Closing an energy window from both sides: 8 electrons in 7 orbitals of [H···H···SiH₃]⁻ with H1 1.01 Å from H2 and 1.69 Å from Si

The reacting complex [H···H···SiH₃]⁻, with H1 1.01 Å from H2 and 1.69 Å from Si, in a straight line. Bond lengths in Å: Si–H4, Si–H6 1.46. We keep 8 electrons in 7 localized RHF/def2-SVP orbitals, and freeze the other 12. Filled in the mean field: 1 = σ(Si–H6), 2 = σ(Si–H4), 3 = σ(H1–Si), 4 = σ(H1–H2). Empty: 5 = σ*(Si–H4), 6 = σ*(Si–H6), 7 = σ*(H2–H1–Si).

H = Σ h_pq E_pq + ½ Σ (pq|rs)(E_pq E_rs − δ_qr E_ps), where E_pq = a_p†a_q + b_p†b_q, and a and b annihilate up and down electrons. Our bounds are for this finite model, defined by these rounded integrals, with h_pq = h_qp, (pq|rs) = (qp|rs) = (rs|pq) and all others zero. Repulsion integrals under 12 were replaced by their mean field. All energies are in millihartree.
h11 = −2345, h22 = −2344, h33 = −2399, h44 = −1988, h55 = −1770, h66 = −1770, h77 = −1743, h12 = −56, h13 = −96, h14 = 8, h15 = −61, h16 = −84, h17 = −74, h23 = −96, h24 = 8, h25 = −85, h26 = −61, h27 = −74, h34 = −229, h35 = −67, h36 = −67, h37 = 13, h47 = 215, h56 = −52, h57 = −2, h67 = −2
(11|11) = 580, (11|22) = 263, (11|33) = 281, (11|44) = 170, (11|55) = 295, (11|66) = 475, (11|77) = 233, (22|22) = 580, (22|33) = 281, (22|44) = 170, (22|55) = 475, (22|66) = 295, (22|77) = 233, (33|33) = 479, (33|44) = 309, (33|55) = 312, (33|66) = 312, (33|77) = 422, (44|44) = 542, (44|55) = 186, (44|66) = 186, (44|77) = 460, (55|55) = 443, (55|66) = 316, (55|77) = 255, (66|66) = 443, (66|77) = 255, (77|77) = 533
(15|15) = 16, (16|16) = 108, (25|25) = 108, (26|26) = 16, (34|34) = 22, (35|35) = 24, (36|36) = 24, (37|37) = 84, (47|47) = 104, (56|56) = 22
(11|13) = 20, (11|16) = −92, (11|25) = 40, (11|26) = 30, (11|36) = 34, (11|37) = 43, (11|47) = −36, (11|56) = 24, (11|57) = −12, (11|67) = 20, (22|15) = 30, (22|16) = 40, (22|23) = 20, (22|25) = −92, (22|35) = 34, (22|37) = 43, (22|47) = −36, (22|56) = 24, (22|57) = 20, (22|67) = −12, (33|16) = 39, (33|17) = 20, (33|25) = 39, (33|27) = 20, (33|34) = 36, (33|37) = −19, (33|47) = −78, (33|56) = −19, (44|16) = 15, (44|17) = 17, (44|25) = 15, (44|27) = 17, (44|34) = 34, (44|37) = −100, (44|47) = 53, (55|15) = 18, (55|16) = 39, (55|23) = 13, (55|25) = −58, (55|35) = 18, (55|37) = 43, (55|47) = −40, (55|56) = 12, (66|13) = 13, (66|16) = −58, (66|25) = 39, (66|26) = 18, (66|36) = 18, (66|37) = 43, (66|47) = −40, (66|56) = 12, (77|14) = −13, (77|16) = 28, (77|17) = 22, (77|24) = −13, (77|25) = 28, (77|27) = 22, (77|34) = 59, (77|37) = −108, (77|47) = −53, (77|56) = −12
(13|36) = 13, (15|56) = 14, (23|35) = 13, (26|56) = 14, (34|37) = −35, (34|47) = −32, (35|57) = 13, (36|67) = 13, (37|47) = 18

We want a narrow window on the energy E of the lowest singlet. Is the lower bound or the trial state more at fault? The variational 2-RDM (two-electron reduced density matrix) lower bound, or bootstrap, is a semidefinite program. Its unknowns are the one- and two-body moments (expectation values), and it minimizes ⟨H⟩ under conditions that the true state meets. The moments that it finds, the minimizer, need not be those of any state. They can be taken real, and averaged over spin rotations. We start with the sum rules ⟨N⟩ = 8, ⟨E_pq N⟩ = 8⟨E_pq⟩ and ⟨S²⟩ = 0, and with ⟨O†O⟩ ≥ 0 for every O that removes two electrons (the P condition), adds two (Q) or moves one (G). At each step we try further conditions, going on to larger ones, up to a limit, if none gains much. We shortlist them by their results, and from that list keep the cheapest that gains at least nine tenths as much as the best. We then try some larger trial states, and take the smallest that would gain more than that condition did. As if full CI were out of reach, we allow at most 416 coefficients.

For orbital 1, say, α1 = a1†a1, β1 = b1†b1, α1′ = 1 − α1, n1 = E11, m1 = 2 − n1, and z1 and d1 project on zero and double occupation. A configuration lists the number of electrons in each orbital. The upper bound comes from a cheap configuration-interaction (CI) trial state, here CI in the configurations 2222000, 2022200, 0222020, 2220002, 2202002, 2211002, 2202200, 2202020 and 2022020, at −10150.905. Its main configurations, with their weights rounded down, are 2222000 97.6%, 0222020 0.69%, 2022200 0.69%, 2220002 0.56%, 2202002 0.30%, 2202200 0.02%. We start from the minimizer's likeliest configuration, and add others, now and later, in order of their gains in perturbation theory. Numbers are computed in floating point unless they are called proved. Proved bounds are rounded outwards. Unproved energies and gains can be off by 1 in their last digit, as we round them so that they add up. Working uses the printed numbers, an expectation value given without working uses the unrounded moments, and a 0 may be a small number rounded.

Step 1. P, Q and G give −10154.319, which leaves a gap of 3.414. We show a few of the moments, rounded, in units of 10⁻⁴. We mostly pick ones that differ a lot from the trial state's, or that a test below depends on.
moment | meaning | trial state | minimizer
m1m2 | holes in σ(Si–H6) times holes in σ(Si–H4) | 0 | 140
m3n7 | holes in σ(H1–Si) times electrons in σ*(H2–H1–Si) | 123 | 187
m4n7 | holes in σ(H1–H2) times electrons in σ*(H2–H1–Si) | 225 | 283
n5n7 | electrons in σ*(Si–H4) times electrons in σ*(H2–H1–Si) | 0 | 161
n6n7 | electrons in σ*(Si–H6) times electrons in σ*(H2–H1–Si) | 0 | 161
E52² | a pair from σ(Si–H4) to σ*(Si–H4) | −1647 | −1801
E75m1 | an electron from σ*(Si–H4) to σ*(H2–H1–Si), times holes in σ(Si–H6) | 0 | −100
Against the trial state, the minimizer changes the terms of H that move no electrons by +8.27. Among the others, it saves most on moving a pair from σ(Si–H4) to σ*(Si–H4) (−1.67), then a pair from σ(H1–H2) to σ*(H2–H1–Si) (−1.63), then a pair from σ(Si–H6) to σ*(Si–H6) (−1.63).
With K = n5 + n6 + n7 electrons excited, ⟨K(K − 1)⟩/⟨K⟩ would be 1 for double excitations alone. It is 1.00 in the trial state and 2.49 in the minimizer, whose excitations come in larger bunches.

Erdahl's T1 condition is ⟨O†O + OO†⟩ ≥ 0 for any sum O of products of three annihilators. The three-body terms cancel. T2 is like T1, but for products of a creator followed by two annihilators. The negative eigenvalues of the whole T1 matrix, over spin orbitals, add up to −1201 in those units, with most weight on products of the orbitals 156 (8%), 256 (8%), 367 (6%) and 357 (6%). Those of T2 add up to −6264, led by 5†26 (2%), 6†15 (2%), 2†16 (2%) and 1†25 (2%).

To find the numbered tests, we scan thousands of simple inequalities at the minimizer, and pick a few that it breaks, favouring short ones with a large estimated gain.

(1) X = α3′ + α4′ − α7 takes integer values, so X(X − 1) ≥ 0.
⟨½X(X − 1)⟩ = ⟨α7 + α3′α4′ − α3′α7 − α4′α7⟩ = 105 + 10 − 47 − 72 = −4, which is impossible. The trial state gives 0.

(2) This tests the amplitude for moving a pair from σ(Si–H6) to σ(Si–H4) with the T2 operators u = b1†b2a5, v = b1†b2a7 and w = a2†a1a5, writing (u,v) for ⟨u†v + vu†⟩.
(u,u) = ⟨β1′β2α5 + β1β2′α5′⟩ = ⟨β2′ − β1′β2′ + β1′α5 − β2′α5⟩ = 87 − 35 + 37 − 85 = 4
(v,v) = ⟨β1′β2α7 + β1β2′α7′⟩ = ⟨β2′ − β1′β2′ + β1′α7 − β2′α7⟩ = 87 − 35 + 33 − 33 = 52
(w,w) = ⟨α1α2′α5 + α1′α2α5′⟩ = ⟨α1′ − α1′α2′ − α1′α5 + α2′α5⟩ = 86 − 35 − 37 + 85 = 99
(u,v) = ⟨a7†a5β1′ − a7†a5β2′⟩ = −25 − 3 = −28
(u,w) = ⟨a2†b2†b1a1⟩ = 31
(v,w) = 0
For O = 3u + v − w, (O,O) = 9(4) + 52 + 99 + 6(−28) − 6(31) − 2(0) = −167, which is impossible. The trial state gives 176. Mixing in 167/343 ≈ 49% of the trial state would repair it, so alone it can close at most that much of the gap.

T2′ extends T2 by letting each of its two squares add its own single annihilators, on any of the same orbitals, to O. Braces limit O to some orbitals. Three sets in braces give the orbitals for each of O's three factors. Doublet or quartet limits O to that spin. We can ask that a few orbitals have a positive reduced density matrix, with only the electron numbers and spins that the other orbitals can complete. Its higher moments are new unknowns, shared with any other condition on those orbitals.
A condition's cost is its number of Lagrange multipliers: one for an equation or inequality, and r(r + 1)/2 for each spin block with r rows, which makes 3724 for P, Q and G. Its least eigenvalue is that of its matrix at the current minimizer, in the moments' units, with a row for each distinct product of operators. Its gain is the rise in the bound when we add it and solve again. A density matrix has a row for each allowed state. Higher moments are chosen to make the least eigenvalue as large as possible, even where kept conditions share them.
To search for good orbitals for a type of condition, we estimate the gains of many choices, solve with up to three of the most promising, and list the best. Other candidates may just take the orbitals of a numbered test. In all we solve with 15 conditions, and list 7.
condition | cost | least eigenvalue | gain
(2) alone | 1 | – | 0.107
(1) for every choice of orbitals | 35 | – | 0.058
T2′ on {3,7} | 81 | −1.7 | 0.020
density matrix of {3,4,7} | 105 | −1.0 | 0.466
T2 on {1,2}†{1,2}{5,7} | 172 | −18 | 0.127
T1 on {3,4,6,7} | 220 | −12 | 0.373
quartet T2 on {3,5,6,7} | 300 | −25 | 0.330
We keep the density matrix of {3,4,7}, and the gap falls to 2.948.

We can also lower the upper bound. The trial state has 9 coefficients, one for each spin-adapted configuration, and we try some with more.
trial state | coefficients | fall in energy
the same CI with 2221001 and 0022220 added | 11 | 0.347
CI with no singly occupied orbital (DOCI) | 35 | 0.566
CI with a fixed number of electrons in each group of orbitals (2 in {1,6}, 2 in {2,5}, 2 in {3}, 2 in {4,7}) | 37 | −4.695
CI with at most two singly occupied orbitals | 245 | 1.412
We move to CI with no singly occupied orbital (DOCI), at −10151.471, and the gap falls to 2.382.

Step 2.
moment | meaning | trial state | minimizer
d5 | σ*(Si–H4) doubly occupied | 77 | 91
m2n6 | holes in σ(Si–H4) times electrons in σ*(Si–H6) | 5 | 145
n5n6 | electrons in σ*(Si–H4) times electrons in σ*(Si–H6) | 2 | 150
E52² | a pair from σ(Si–H4) to σ*(Si–H4) | −1703 | −1800
E75n6 | an electron from σ*(Si–H4) to σ*(H2–H1–Si), times electrons in σ*(Si–H6) | 0 | −87
⟨K(K − 1)⟩/⟨K⟩ is 2.41, against 1.03 in the trial state.

The negative eigenvalues of T1 add up to −1013, led by 156 (6%), 126 (6%), 256 (6%) and 125 (5%). Those of T2 add up to −5162, led by 5†26 (2%), 6†15 (2%), 2†16 (2%) and 1†25 (2%).

(3) This tests the amplitude for moving an electron from σ*(Si–H4) to σ*(H2–H1–Si) with the T2′ operators u = b5†a5b6, v = b5†b6a7 and w = β3′a5.
(u,u) = ⟨α5β5′β6 + α5′β5β6′⟩ = ⟨β5 − α5β5 + α5β6 − β5β6⟩ = 92 − 91 + 37 − 37 = 1
(v,v) = ⟨β5′β6α7 + β5β6′α7′⟩ = ⟨β5 − β5β6 − β5α7 + β6α7⟩ = 92 − 37 − 33 + 33 = 55
(w,w) = ⟨β3′α5 + β3′α5′⟩ = ⟨β3′⟩ = 47
(u,v) = ⟨a7†a5β5 − a7†a5β6⟩ = 0 − (−22) = 22
(u,w) = ⟨−b6†b5β3′⟩ = 17
(v,w) = 0
For O = 4u − v − w, (O,O) = 16(1) + 55 + 47 − 8(22) − 8(17) + 2(0) = −194, which is impossible. The trial state gives 114.

We solve with 15 conditions, and list 7.
condition | cost | least eigenvalue | gain
T2′ on {1,7} | 81 | −1.7 | 0.003
density matrix of {1,2,5} | 105 | −2.5 | 0.325
T1 on {3,4,6,7} | 220 | −0.13 | 0.001
quartet T2 on {2,5,6,7} | 300 | −32 | 0.326
T2′ on {3,5}†{3,6}{5,7} | 336 | −15 | 0.118
T1 on {1,2,5,6,7} | 875 | −26 | 0.618
density matrix of {3,5,6,7} | 902 | −1.1 | 0.564
The last addition has cut the gain of T1 on {3,4,6,7} from 0.373 to 0.001. We keep T1 on {1,2,5,6,7}, and the gap falls to 1.764.

trial state | coefficients | fall in energy
the same CI with 2221001, 2112200, 1212020, 2122100, 2211002, 1122200, 1122020 and 1222010 added | 43 | 0.611
CISD (up to two electrons moved from 2222000) | 91 | 0.268
multireference CISD (up to two electrons moved from 2222000, 2022200 or 0222020) | 202 | 0.807
CISDT (up to three electrons moved from 2222000) | 255 | 0.308
We move to multireference CISD (up to two electrons moved from 2222000, 2022200 or 0222020), at −10152.278, and the gap falls to 0.957.

Step 3.
moment | meaning | trial state | minimizer
d6 | σ*(Si–H6) doubly occupied | 81 | 87
n5n7 | electrons in σ*(Si–H4) times electrons in σ*(H2–H1–Si) | 3 | 130
n6n7 | electrons in σ*(Si–H6) times electrons in σ*(H2–H1–Si) | 3 | 130
E74² | a pair from σ(H1–H2) to σ*(H2–H1–Si) | −1564 | −1603
E65m4 | an electron from σ*(Si–H4) to σ*(Si–H6), times holes in σ(H1–H2) | 0 | 83
Against the trial state, the minimizer changes the terms of H that move no electrons by +2.57. Among the others, it saves most on moving a pair from σ(H1–H2) to σ*(H2–H1–Si) (−0.40), then an electron from σ*(Si–H4) to σ*(Si–H6) (−0.29), then a pair from σ(Si–H6) to σ*(Si–H6) (−0.28).
⟨K(K − 1)⟩/⟨K⟩ is 2.13, against 1.02 in the trial state.

The negative eigenvalues of T1 add up to −424, led by 235 (8%), 136 (8%), 356 (5%) and 367 (5%). Those of T2 add up to −2492, led by 5†25 (2%), 6†16 (2%), 4†47 (2%) and 6†25 (2%).

(4) This tests the amplitude for moving an electron from σ*(Si–H4) to σ*(Si–H6) with the T2′ operators u = b6†b5a6, v = β3′a6 and w = β4′a6.
(u,u) = ⟨β5α6β6′ + β5′α6′β6⟩ = ⟨β6 + β5α6 − β5β6 − α6β6⟩ = 88 + 16 − 15 − 87 = 2
(v,v) = ⟨β3′α6 + β3′α6′⟩ = ⟨β3′⟩ = 46
(w,w) = ⟨β4′α6 + β4′α6′⟩ = ⟨β4′⟩ = 69
(u,v) = ⟨b6†b5β3′⟩ = −14
(u,w) = ⟨b6†b5β4′⟩ = 21
(v,w) = ⟨β3′β4′⟩ = 1
For O = 5u + v − w, (O,O) = 25(2) + 46 + 69 + 10(−14) − 10(21) − 2(1) = −187, which is impossible. The trial state gives 115. So alone it can close at most 187/302 ≈ 62% of the gap.

We solve with 12 conditions, and list 6.
condition | cost | least eigenvalue | gain
(4) alone | 1 | – | 0.048
(4) with any coefficients | 6 | −7.4 | 0.049
T2′ on {3,5,6} | 606 | −13 | 0.061
density matrix of {3,5,6,7} | 902 | −0.87 | 0.350
T2′ on {2,5,6}†{5,6}{2,3,5,6} | 1110 | −12 | 0.091
quartet T2 on {1,2,3,5,6} | 1275 | −13 | 0.242
We keep the density matrix of {3,5,6,7}, and the gap falls to 0.607.

trial state | coefficients | fall in energy
the same CI with 2200022, 2200202 and 2210021 added | 205 | 0.016
the same CI with 2200022, 2200202, 2210021, 2210201, 2201021, 2201201, 2102102 and 0020222 added | 210 | 0.027
CI with at most two singly occupied orbitals | 245 | 0.039
The condition gained more, so the trial state stays.

Step 4. The unit is now 10⁻⁵.
moment | meaning | trial state | minimizer
z3 | σ(H1–Si) empty | 381 | 418
m2n6 | holes in σ(Si–H4) times electrons in σ*(Si–H6) | 65 | 628
n5n6 | electrons in σ*(Si–H4) times electrons in σ*(Si–H6) | 31 | 669
E32 | an electron from σ(Si–H4) to σ(H1–Si) | 166 | 242
E74² | a pair from σ(H1–H2) to σ*(H2–H1–Si) | −15643 | −15841
⟨K(K − 1)⟩/⟨K⟩ is 1.57, against 1.02 in the trial state.

The negative eigenvalues of T1 add up to −1357, led by 257 (9%), 167 (9%), 457 (8%) and 467 (8%). Those of T2 add up to −8197, led by 1†25 (4%), 2†16 (4%), 5†25 (3%) and 6†16 (2%).

(5) This tests the amplitude for moving an electron from σ(Si–H6) to σ(H1–Si) with the T2 operators u = b3†a2a3, v = b2†a2a3 and w = b1†a2a3.
(u,u) = ⟨α2α3β3′ + α2′α3′β3⟩ = ⟨β3′ + α2′α3′ − α2′β3′ − α3′β3′⟩ = 444 + 15 − 24 − 418 = 17
(v,v) = ⟨α2β2′α3 + α2′β2α3′⟩ = ⟨β2′ − α2′β2′ + α2′α3′ − β2′α3′⟩ = 810 − 789 + 15 − 24 = 12
(w,w) = ⟨β1′α2α3 + β1α2′α3′⟩ = ⟨β1′ − β1′α2′ − β1′α3′ + α2′α3′⟩ = 805 − 135 − 24 + 15 = 661
(u,v) = ⟨−b3†b2 + b3†b2α2′ + b3†b2α3′⟩ = −121 + 65 + 32 = −24
(u,w) = ⟨−b3†b1 + b3†b1α2′ + b3†b1α3′⟩ = −120 + (−20) + 32 = −108
(v,w) = ⟨−b2†b1 + b2†b1α2′ + b2†b1α3′⟩ = −72 + 34 + (−4) = −42
For O = 5u + 4v + w, (O,O) = 25(17) + 16(12) + 661 + 40(−24) + 10(−108) + 8(−42) = −1098, which is impossible. The trial state gives 332.

We solve with 12 conditions, and list 5.
condition | cost | least eigenvalue | gain
density matrix of {1,2,3} | 105 | −4.5 | 0.034
density matrix of {1,2,5,6} | 902 | −4.8 | 0.211
quartet T2 on {1,2,3,5,6} | 1275 | −50 | 0.157
T2 on {1,2,3,7}†{3,7}{1,2,4} | 1476 | −36 | 0.064
T2′ on {1,2,3,6}†{3,5}{1,2,5} | 1695 | −57 | 0.046
We keep the density matrix of {1,2,5,6}, and the gap falls to 0.396.

trial state | coefficients | fall in energy
the same CI with 2200022, 2200202 and 2210021 added | 205 | 0.016
the same CI with 2200022, 2200202, 2210021, 2210201, 2201021, 2201201, 2102102 and 0020222 added | 210 | 0.027
CI with at most two singly occupied orbitals | 245 | 0.039
The condition gained more, so the trial state stays.

We stop here, at our limit of four steps.

These four additions cost 2784. Leaving out each addition in turn would lose 0.200, 0.128, 0.359 and 0.211. For comparison, with the last trial state, P, Q and G would leave 0.371 with all of T1 at a cost of 6958, or 0.059 with all of T2′ at a cost of 74781.

For the conditions that we kept, the Lagrange multipliers write H as a constant plus terms with nonnegative expectation values (a sum-of-squares certificate, too long to print). Rounding them and the trial state, checking in exact arithmetic and rounding the result outwards proves −10152.675 ≤ E ≤ −10152.278.
Evaluating the certificate in the trial state shows where the remaining gap is, rounded so as to add up: 0.032 in P, 0.069 in Q, 0.147 in G, 0.033 in the density matrix of {3,4,7}, 0.043 in T1 on {1,2,5,6,7}, 0.039 in the density matrix of {3,5,6,7} and 0.033 in the density matrix of {1,2,5,6}. Full CI, which is affordable here, gives −10152.322, so 0.044 of the gap is the trial state's own error.